Rydberg blockade on a 25-site patch of the square lattice, at detuning Δ = 2

25 atoms sit on a square grid of spacing 1 (dots are empty):
  .  1  2  3  4  5
  6  7  8  9 10  .
 11 12 13 14 15  .
 16 17 18 19 20  .
 21 22 23 24  .  .
 25  .  .  .  .  .
A radius of 2.1 blockades 98 pairs. No such pair may be doubly excited. In units of half the Rabi frequency, H = −Σ σˣᵢ − Δk on the allowed configurations, where k counts excited atoms and Δ = 2. Bound the lowest energy E₀.

Bounds, including those on Hψ/ψ, ⟨k⟩ and the cliques' levels, are rounded outwards (lower ones down, upper ones up). Widths come from the printed bounds.

Keeping the blockade only inside the cliques {1,6,12}, {2,7,8,9,13}, {3,4,5,10}, {11,16,17,21}, {14,15,19,20}, {18,22,23,24}, {25} enlarges the space, which can only lower the energy. Each clique is then a superatom whose drive grows as √size, with lowest level −(2 + √(4 + 4×5))/2 > −3.45, −(2 + √(4 + 4×4))/2 > −3.237, −(2 + √(4 + 4×3))/2 = −3 and −(2 + √(4 + 4×1))/2 > −2.415, so E₀ ≥ −3.45 − 4×3.237 − 3 − 2.415 = −21.813.

Off-diagonal elements are ≤ 0, so E₀ ≥ min Hψ/ψ for any ψ > 0 (Barta). The N(k) configurations with k excitations leave at most F(k) atoms free to be excited. Take ψ = 0.88ᵏ. Then Hψ/ψ (last column) is lowest for an excited set that leaves the most free:
k | N | such a set | its free atoms | F | −k/0.88 − 2k − 0.88F ≥
0 | 1 | {} | {1…25} | 25 | −22
1 | 25 | {5} | {1,2,6,7,8,9,11…25} | 21 | −21.62
2 | 202 | {5,25} | {1,2,6,7,8,9,11…15,17,18,19,20,23,24} | 17 | −21.24
3 | 652 | {1,5,25} | {9,11,13,14,15,17,18,19,20,23,24} | 11 | −19.09
4 | 844 | {1,5,11,25} | {9,14,15,18,19,20,23,24} | 8 | −19.59
5 | 386 | {1,5,9,11,25} | {18,20,23,24} | 4 | −19.21
6 | 55 | {1,5,9,11,20,23} | {25} | 1 | −19.7
7 | 2 | {1,5,9,11,20,23,25} | {} | 0 | −21.96
So this ψ gives E₀ ≥ −22.00. From above, ψ = 4.8ᵏ weights the rows by N×23.04ᵏ, mostly k = 4 (1.3%), k = 5 (14.0%), k = 6 (46.0%) and k = 7 (38.6%). The unrounded weights give ⟨k⟩ ≥ 6.217, so E₀ ≤ −(2 + 2/4.8)⟨k⟩ ≤ −15.02.

Now let ψ be any function of k. Barta gives E₀ ≥ −19.56 if every ratio r(k) = ψ(k+1)/ψ(k) has F(k)r(k) ≤ 19.56 − 2k − k/r(k−1). Rounding each down:
  r(0) = 19.56/25 → 0.782
  r(1) = (19.56 − 2 − 1/0.782)/21 → 0.775
  r(2) = (19.56 − 4 − 2/0.775)/17 → 0.763
  r(3) = (19.56 − 6 − 3/0.763)/11 → 0.875
  r(4) = (19.56 − 8 − 4/0.875)/8 → 0.873
  r(5) = (19.56 − 10 − 5/0.873)/4 → 0.958
  r(6) = (19.56 − 12 − 6/0.958)/1 → 1.296
and finally 19.56 − 14 − 7/1.296 ≈ 0.16 ≥ 0. This is a tridiagonal eigenproblem with squared off-diagonals (k+1)F(k) = 25, 42, 51, 44, 40, 24, 7. Rayleigh's upper bound replaces F(k) by its mean (k+1)N(k+1)/N(k), giving 25, 2²×202/25 ≈ 32.3, 3²×652/202 ≈ 29.0, 4²×844/652 ≈ 20.7, 5²×386/844 ≈ 11.4, 6²×55/386 ≈ 5.13, 7²×2/55 ≈ 1.78.

Or each excited atom brings its own factor:
atoms | neighbours | factor | true occupation ≈
5, 25 | 5: {3,4,10} | 1.53 | 0.83
1, 6, 20, 24 | 1: {2,3,6,7,8,12} | 1.11 | 0.39
4, 21 | 4: {2,3,5,9,10,15} | 0.54 | 0.003
2, 11, 15, 23 | 2: {1,3,4,7,8,9,13} | 1.15 | 0.40
3, 10, 16, 22 | 3: {1,2,4,5,8,9,10,14} | 0.42 | 0.002
7, 19 | 7: {1,2,6,8,9,11,12,13,17} | 0.49 | 0.001
9, 17 | 9: {2,3,4,7,8,10,13,14,15,19} | 1.07 | 0.38
8, 12, 14, 18 | 8: {1,2,3,6,7,9,10,12,13,14,18} | 0.38 | 0.01
13 | 13: {2,7,8,9,11,12,14,15,17,18,19,23} | 0.32 | 0.001
Of the 2167 configurations, none is worse than the first of these three:
  none excited, all free: −4×1.11 − 4×1.15 − 4×0.42 − 2×0.54 − 2×1.53 − 2×0.49 − 4×0.38 − 2×1.07 − 0.32 ≥ −19.820
  {1,5,9,11,20,23,25} excited, none free: −14 − 2/1.11 − 2/1.53 − 1/1.07 − 2/1.15 ≥ −19.783
  {2,5,6,15,18,21} excited, none free: −12 − 2/1.15 − 1/1.53 − 1/1.11 − 1/0.38 − 1/0.54 ≥ −19.778
So E₀ ≥ −19.820, against −22.00 with one factor.

Barta's and Rayleigh's bounds, each optimized separately, with parameters counted after symmetry and widths relative to the 3.0616 that driving provably gains below −14:
  ψ(k), from the two tridiagonal eigenvalues (7 parameters): [−19.5504, −15.3758], 136%
  a factor per excited atom (9 parameters): [−19.7885, −16.4648], 109%
  × a function of k (15 parameters): [−18.3098, −16.5542], 57%
  × a factor per free atom (23 parameters, 0.2 s): [−17.5068, −16.9123], 19%
  × pair factors at distance 2 in the blockade graph (57 parameters, 1 s): [−17.2107, −17.0072], 6.6%
  eigenvector (all 2167 configurations): [−17.0617, −17.0616]

Elsewhere ψ(k) gives [−5.16, −4.53] at Δ = −4, [−12.03, −9.27] at Δ = 0 and [−140.36, −140.08] at Δ = 20. For large Δ the ends approach −7Δ − 7/Δ and −7Δ − 1.78/Δ.